Free energy of the six-state clock antiferromagnet on the triangular lattice

The infinite triangular lattice has a site at each integer (x,y). Bonds join sites that differ by (1,0), (0,1) or (1,−1). Each site has an angle θ of 0 to 5 times 60°, and cᵢⱼ = 2cos(θᵢ − θⱼ). The Boltzmann weight has a factor (5/6)^cᵢⱼ for each bond. Z sums these weights on a box of N sites with free boundaries. Bound p = lim (ln Z)/N, which is −βf per site.

Bounds are rounded outwards (lower ones down, upper ones up). Gaps and percentages come from the printed numbers.

The best product state found is uniform. Its mean log weight is zero, so its entropy gives p ≥ 1.7917 (Gibbs–Bogoliubov).

Order the sites by y, then x, and write the weight as a product of one factor W per site, which depends on that site and on a few earlier ones, its shield. Summing over the last site turns its W into a number R(shield), and so on backwards, so each site multiplies Z by between min R and max R. Moving a positive factor from some sites in one W to their translates in another leaves p unchanged, and can make R more even. Site 0 is the origin, and its shield is the first k of 1, 2, … = (−1,0), (1,−1), (0,−1), (2,−1), (3,−1), (−2,0). Shield states are listed up to rotations and reflections of all the spins together.

With nothing moved, only the sites that interact with site 0 matter.
W = (5/6)^(c₀₁ + c₀₂ + c₀₃), so R(000) = 0.3349 + 2×0.5787 + 2×1.7280 + 2.9860 ≈ 7.934, R(001) = R(010) = R(011) = 0.402 + 0.482 + 1.200 + 2.488 + 2.074 + 0.833 = 7.479, R(002) = R(020) = R(022) = 2×0.5787 + 2 + 2×1.7280 ≈ 6.613, R(012) = R(015) = R(021) = 2×0.6944 + 0.4823 + 2×1.4400 + 2.0736 ≈ 6.825, R(024) = 6 = 6.000, and otherwise R = 6.201.
Hence, rounding outwards, 6.000 ≤ e^p ≤ 7.935, and 1.791 ≤ p ≤ 2.072.

At k = 3, move factors from 1,3 to 0,2 and 2,3 to 0,1.
W = (5/6)^(c₀₁ + c₀₂ + c₀₃) · (36/35)^(c₀₁ + c₀₂ − c₁₃ − c₂₃), so R(000) = 6.731, R(001) = 6.767, R(002) = 6.814, R(003) = 0.8700 + 2×0.9868 + 2×1.2696 + 1.4400 ≈ 6.823, R(010) = R(011) = 6.605, R(012) = R(015) = 6.644, R(013) = R(014) = 6.662, R(020) = R(022) = 6.340, R(021) = 6.332, R(023) = R(025) = 6.351, R(024) = 6.353, and otherwise R = 6.201.
Hence, rounding outwards, 6.201 ≤ e^p ≤ 6.823, and 1.824 ≤ p ≤ 1.921.

At k = 4, move factors from 1,2 to 0,4; 1,3 to 0,2 and 2,3 to 0,1.
W = (5/6)^(c₀₁ + c₀₂ + c₀₃) · (47/46)^(c₀₄ − c₁₂) · (39/38)^(c₀₂ − c₁₃) · (36/35)^(c₀₁ − c₂₃). The 112 sums run from R(0000) = 0.335 + 2×0.537 + 2×1.377 + 2.206 = 6.369 to R(0003) = 0.3073 + 2×0.5139 + 2×1.4377 + 2.4045 = 6.615.
Hence, rounding outwards, 6.368 ≤ e^p ≤ 6.616, and 1.851 ≤ p ≤ 1.890.

Next, arbitrary moved factors are optimized for each side separately, the lower one by a local search. The upper bound is then the Markov entropy decomposition, which replaces the entropy per site by that of a site given its shield. Gaps are relative to Δ = p − 1.7918, the gain over uniformly random states, which is 0.0803 at the midpoint of the best bounds.
k | shield states | p ≥ | p ≤ | gap/Δ | time
3 | 20 | 1.824 | 1.917 | 116% | 0.09 s
4 | 112 | 1.863 | 1.881 | 22% | 0.1 s
5 | 656 | 1.864 | 1.879 | 19% | 0.3 s
6 | 3,904 | 1.8710 | 1.8731 | 2.6% | 4 s

Adding (−2,0) at k = 6 divides the gap by 7.1, while adding (3,−1) at k = 5 removes 17% of it. The Bethe approximation, 1.8907, lies 22% of Δ above the best upper bound. At k = 4, the upper bound is 2.072 with nothing moved, no better with one-site factors and 1.881 with pairs, as with all factors.

The local distribution that attains the k = 6 upper bound has, uncertified, ⟨cᵢⱼ⟩ = −0.271, against 0 in the product state. With the weight (5/6)^(cᵢⱼ) changed to w^(cᵢⱼ), the bounds on p are these.
w | product state ≥ | k = 4 ≥ | k = 4 ≤
3/5 | 1.971 | 2.173 | 2.331
3/4 | 1.791 | 1.946 | 1.995
4/5 | 1.791 | 1.893 | 1.920
5/6 | 1.791 | 1.863 | 1.881
7/8 | 1.791 | 1.8334 | 1.8409
10/11 | 1.791 | 1.8144 | 1.8175
11/10 | 1.791 | 1.8201 | 1.8258